The magnetization curve of the spin-½ XX branched chain

Each cell n ∈ ℤ has spins aₙ, bₙ and cₙ of length ½ (ħ = 1), and

H = H₀ − h Sᶻ_total, with H₀ = Σₙ [aˣₙcˣₙ + aʸₙcʸₙ + cˣₙaˣₙ₊₁ + cʸₙaʸₙ₊₁ + aˣₙbˣₙ + aʸₙbʸₙ].

Bound M, the ground state's Sᶻ per cell, for h ≥ 0.

Bounds on energies, M and h are rounded outwards (lower ones down, upper ones up). Widths come from the printed bounds.

Let e(h) be the ground-state energy per cell. At h = 0.5, the translates of

K = aˣ₂cˣ₂ + aʸ₂cʸ₂ + 0.5 (cˣ₁aˣ₂ + cʸ₁aʸ₂) + 0.5 (cˣ₂aˣ₃ + cʸ₂aʸ₃) + aˣ₂bˣ₂ + aʸ₂bʸ₂ − 0.4 aᶻ₂ − 0.1 aᶻ₃ − 0.5 bᶻ₂ − 0.1 cᶻ₁ − 0.4 cᶻ₂

add up to H. The lowest sectors of K begin at −0.964 for total Sᶻ = −½ (10 states), −1.140 for ½ (10), −1.138 for 3/2 (5) and −0.75 for 5/2 (1). So e(0.5) ≥ −1.140.

Below, L ≤ e comes in the same way from clusters of up to eleven spins, with optimized weights. These are separate certificates, which are not printed, and L(0.5) = −1.106 improves on the bound from K. A matrix-product state with ⟨H₀⟩ ≤ ε and magnetization m (both rounded safely) gives e ≤ U = ε − hm, rounded up. Reversing all spins shows that M ≥ 0 for h > 0. A ground state at h is a trial state at h′, so (h′ − h)M ≤ U(h) − L(h′), and the best h′ on each side gives the last column. A cluster certificate proves M = 1.5 for h > 1.119.

h | ε | m | U | L | proved M
0 | −0.9127 | 0 | −0.9127 | −0.925 | within ±0.23
0.1 | −0.9037 | 0.1813 | −0.9218 | −0.935 | 0 to 0.40
0.2 | −0.8776 | 0.3556 | −0.9487 | −0.961 | 0.13 to 0.52
0.3 | −0.8436 | 0.5 | −0.9936 | −1.0029 | 0.32 to 0.57
0.4 | −0.8436 | 0.5 | −1.0436 | −1.0515 | 0.41 to 0.63
0.5 | −0.8155 | 0.5573 | −1.0941 | −1.106 | 0.45 to 0.76
0.6 | −0.7386 | 0.6982 | −1.1575 | −1.171 | 0.53 to 0.87
0.7 | −0.666 | 0.8099 | −1.2329 | −1.245 | 0.63 to 0.97
0.8 | −0.5852 | 0.9176 | −1.3192 | −1.33 | 0.74 to 1.07
0.9 | −0.4889 | 1.0309 | −1.4167 | −1.4268 | 0.86 to 1.15
1 | −0.3631 | 1.163 | −1.5261 | −1.5317 | 0.99 to 1.29
1.1 | −0.1443 | 1.3702 | −1.6515 | −1.6547 | 1.19 to 1.49
1.2 | 0 | 1.5 | −1.8 | −1.8 | 1.5

The trial states stay at m ≈ 1/2 (1/3 of saturation) from h = 0.3 to 0.4, but with U − L up to 0.0093 there, M is held only loosely. The trial state at h = 0.3 has, averaged over n, ⟨aᶻₙ⟩ = 0.011, ⟨bᶻₙ⟩ = 0.275, ⟨cᶻₙ⟩ = 0.214, ⟨aˣₙcˣₙ + aʸₙcʸₙ⟩ = −0.264, ⟨cˣₙaˣₙ₊₁ + cʸₙaʸₙ₊₁⟩ = −0.264 and ⟨aˣₙbˣₙ + aʸₙbʸₙ⟩ = −0.316.

At h = 0.4, the rows 0.2 and 0.5 give (−0.961 + 1.0436)/0.2 ≤ M ≤ (−1.0436 + 1.106)/0.1. That interval depends on the cluster (a run of sites in the order a₁, b₁, c₁, a₂, …) as follows.

best of up to three clusters of each length, by the sum of both L | L(0.2) | L(0.5) | M(0.4) | width, as a part of saturation | time
c₁…c₂ | −1.005 | −1.213 | 0.19 to 1.5 | 87% | 0.03 s
c₁…a₃ | −1.004 | −1.14 | 0.19 to 0.97 | 52% | 0.09 s
a₁…c₂ | −0.992 | −1.14 | 0.25 to 0.97 | 48% | 0.1 s
c₁…c₃ | −0.976 | −1.129 | 0.33 to 0.86 | 35% | 0.1 s
c₁…a₄ | −0.971 | −1.114 | 0.36 to 0.71 | 23% | 0.3 s
a₁…c₃ | −0.967 | −1.113 | 0.38 to 0.70 | 21% | 0.6 s
c₁…c₄ | −0.964 | −1.111 | 0.39 to 0.68 | 19% | 1 s
first table (up to 11 spins) | −0.961 | −1.106 | 0.41 to 0.63 | 15% | 3 s

The rounded table can't prove an exactly flat plateau, but it limits how wide one can be. A state of magnetization M has ⟨H₀⟩ ≥ L + hM for every row of the first table. To be a ground state it must lie at or below every trial energy, which is possible only between the fields listed here for chosen values of M.

M | ⟨H₀⟩ ≥ | lowest h | highest h
0 | −0.925 | 0 | (−0.9037 + 0.925)/0.1813 ≤ 0.12
1/2 | −0.8515 | (−0.8515 + 0.8776)/(0.5 − 0.3556) ≥ 0.18 | (−0.7386 + 0.8515)/(0.6982 − 0.5) ≤ 0.57
1 | −0.5268 | (−0.5268 + 0.666)/(1 − 0.8099) ≥ 0.73 | (−0.3631 + 0.5268)/(1.163 − 1) ≤ 1.01